Delsarte–Yudin bounds for 170 particles on the sphere S⁶ with the long-range repulsion −r^(3/2)

N = 170 classical particles lie on the unit sphere in ℝ⁷, and r is the chord between two. The energy E sums −r^(3/2) over all 14365 pairs, and E₀ is its minimum.

Bounds are rounded outwards (lower ones down, upper ones up). Gaps come from the printed bounds, and shares of the gap are rounded so that they add up.

With t = x·y = 1 − r²/2, a pair has f(t) = −(2 − 2t)^(3/4). The zonal polynomials of S⁶ are P₁ = t, P₂ = (7t² − 1)/6, P₃ = (3t³ − t)/2, P₄ = (33t⁴ − 18t² + 1)/16, P₅ = (143t⁵ − 110t³ + 15t)/48, P₆ = (143t⁶ − 143t⁴ + 33t² − 1)/32, … By the addition theorem, each structure factor S_k = 1 + (1/85) Σ_pairs P_k(t) is a sum of squares. For h = Σ c_k P_k,
E = 14450 c₀ − 85 h(1) + Σ_pairs (f − h) + 85 Σ_(k≥1) c_k S_k,
so E₀ ≥ 14450 c₀ − 85 h(1) if h ≤ f and c₁, c₂, … ≥ 0.

Where should h touch f? The uniform moments are ⟨t^j⟩ = 0, 1/7, 0, 1/21, 0, 5/231, 0, 5/429, … If S₁ to S_m vanished, a particle's 169 partners would have Σ t^j = 170⟨t^j⟩ − 1 = −1, 163/7, −1, 149/21, −1, 619/231, −1, 421/429, … up to j = m. Rule m, the Gauss or Radau quadrature for these sums, puts w partners at each root t of a polynomial. As f's derivatives are nonnegative, its Hermite interpolant there is an h ≤ f. Each has c_k ≥ 0, and proves E₀ ≥ 85 Σ w f. The last column is the rule's own 1 + Σ w P_(m+1)(t), which no real configuration can make negative. All entries are calculated from the unrounded t and w.
m | polynomial | t (w) | f(t) | lower bound | S_(m+1)
1 | 169t + 1 | −0.006 (169) | −1.689 | −24267 | −27
2 | (t + 1)(98t − 13) | −1 (20.68), 0.133 (148.32) | −2.828, −1.512 | −24027.6 | −29
3 | 189t² + 7t − 26 | −0.390 (81.63), 0.353 (87.37) | −2.153, −1.213 | −23949.4 | −8.0
4 | (t + 1)(117t² − 19t − 13) | −1 (4.44), −0.262 (96.73), 0.424 (67.82) | −2.828, −2.002, −1.112 | −23940.22 | −7.8
5 | 405t³ + 63t² − 121t − 7 | −0.603 (31.2), −0.057 (92.1), 0.505 (45.7) | −2.396, −1.753, −0.9932 | −23936.154 | −1.9
6 | (t + 1)(1881t³ − 9t² − 513t + 1) | −1 (1.02), −0.521 (41.06), 0.002 (86.35), 0.524 (40.56) | −2.828, −2.303, −1.679, −0.9643 | −23935.705 | −0.086
7 | 957t⁴ + 924t³ − 270t² − 252t + 1 | −0.977 (1.22), −0.516 (41.35), 0.004 (86), 0.524 (40.43) | −2.804, −2.298, −1.677, −0.9636 | −23935.698 | 5.1
At m = 8, the rule has a root outside (−1, 1). Rule 7 has S₉ = 0.42, S₁₀ = −0.62, S₁₁ = 0.34, S₁₂ = 2.2, S₁₃ = 0.56.

For an explicit h of degree 5, round the nodes to −0.6, −0.6, −0.1, −0.1, 0.5, 0.5 (doubled where h is tangent). Calculated unrounded and shown to 7 decimals, f's divided differences are
order 0: −2.392558, −2.392558, −1.8064128, −1.8064128, −1, −1
order 1: 1.1215116, 1.1722904, 1.2316451, 1.3440214, 1.5
order 2: 0.1015577, 0.1187094, 0.1872938, 0.2599643
order 3: 0.0343034, 0.0623495, 0.1211176
order 4: 0.0254964, 0.0534256
order 5: 0.0253901
h = −2.392558 + 1.1215116(t + 0.6) + 0.1015577(t + 0.6)² + 0.0343034(t + 0.6)²(t + 0.1) + 0.0254964(t + 0.6)²(t + 0.1)² + 0.0253901(t + 0.6)²(t + 0.1)²(t − 0.5)
= −1.6818093 + 1.2610132t + 0.1560937t² + 0.0677133t³ + 0.0483475t⁴ + 0.0253901t⁵
= −1.657208 + 1.2874312 P₁ + 0.1563986 P₂ + 0.0581628 P₃ + 0.0234412 P₄ + 0.0085225 P₅.
Here f − h = (t + 0.6)²(t + 0.1)²(t − 0.5)² f⁽⁶⁾(ξ)/720 ≥ 0, h(1) = −0.123252 and E₀ ≥ −23936.18.

Rule 7 violates S₁₀ ≥ 0. Linear programs go further, with h ≤ f proved in interval arithmetic.
degree | k > 7 held at S_k ≈ 0 | nearest shells t (w) with w ≥ 0.01, uncertified | lower bound | next S_k ≤ −0.002 (k ≤ 24) | seconds
10 | 10 | −0.249 (8.7), 0.014 (81.57), 0.525 (40.12) | −23935.690 | S₁₁ = −0.14 | 0.05
11 | 9, 10, 11 | −0.087 (27.99), 0.037 (60.76), 0.526 (39.93) | −23935.687 | S₁₅ = −0.033 | 0.05
15 | 9, 10, 15 | −0.065 (38.43), 0.048 (50.05), 0.526 (39.88) | −23935.686 | S₂₃ = −0.0082 | 0.05
23 | 9, 10, 15, 23 | −0.065 (38.37), 0.048 (50.09), 0.526 (39.88) | −23935.686 | – | 0.07

The best of 46 numerical descents has, numerically, 69 kinds of site, with t from −0.996 to 0.671. Its verified energy gives −23935.686 ≤ E₀ ≤ −23935.514. Random positions average −23801.8, so the correlation energy (the amount that the upper bound saves) is 133.7. Relative to the correlation energy, the gap is 248% at degree 1, 69% at 2, 10% at 3, 3.5% at 4, 0.48% at 5, 0.14% at 6, 0.14% at 7, 0.13% at 10, 0.13% at 11, 0.13% at 15 and 0.13% at 23.

Of the remaining gap of 0.172, Σ (f − h) supplies 48.1% (all shares are uncertified, and from unrounded values). Here the trial's pairs are assigned to the relaxed optimum's nearest shell in t:
r | partners, relaxed | partners, trial | share of gap
0.974 | 39.9 | 41.42 | 38.8%
1.380 | 50.1 | 49.91 | 1.1%
1.459 | 38.4 | 35.75 | 0.2%
1.705 | 2.31 | 17.32 | 0.1%
1.750 | 37.4 | 23.55 | 4.1%
2.000 | 0.98 | 1.05 | 3.8%
The S_k supply 51.9%, with 8.8% from those that the next table leaves out. Forbidding P_k at degree 23 adds the last column to the relative gap. A 0 means zero within the solvers' tolerance.
k | c_k | relaxed S_k | trial S_k | share of gap | loss
1 | 1.29 | 0 | 1.2×10⁻¹⁰ | under 0.1% | 6900%
2 | 0.158 | 0 | 1.1×10⁻⁵ | 0.1% | 205%
5 | 0.0112 | 0 | 0.022 | 12.4% | 2.7%
6 | 0.00297 | 0 | 0.094 | 13.9% | 0.25%
7 | 0 | 0.060 | 0.57 | 0% | 0
8 | 0 | 5.2 | 4.1 | 0% | 0
9 | 5.64×10⁻⁵ | 0 | 0.39 | 1.1% | 4.9×10⁻⁵%
10 | 0.000884 | 0 | 0.12 | 5.4% | 0.0091%
15 | 0.000345 | 0 | 0.60 | 10.2% | 0.00052%

No slack term can exceed the gap, so a ground state has S₁ ≤ 0.172/(85c₁) ≤ 0.0016, or |Σx| ≤ 0.53.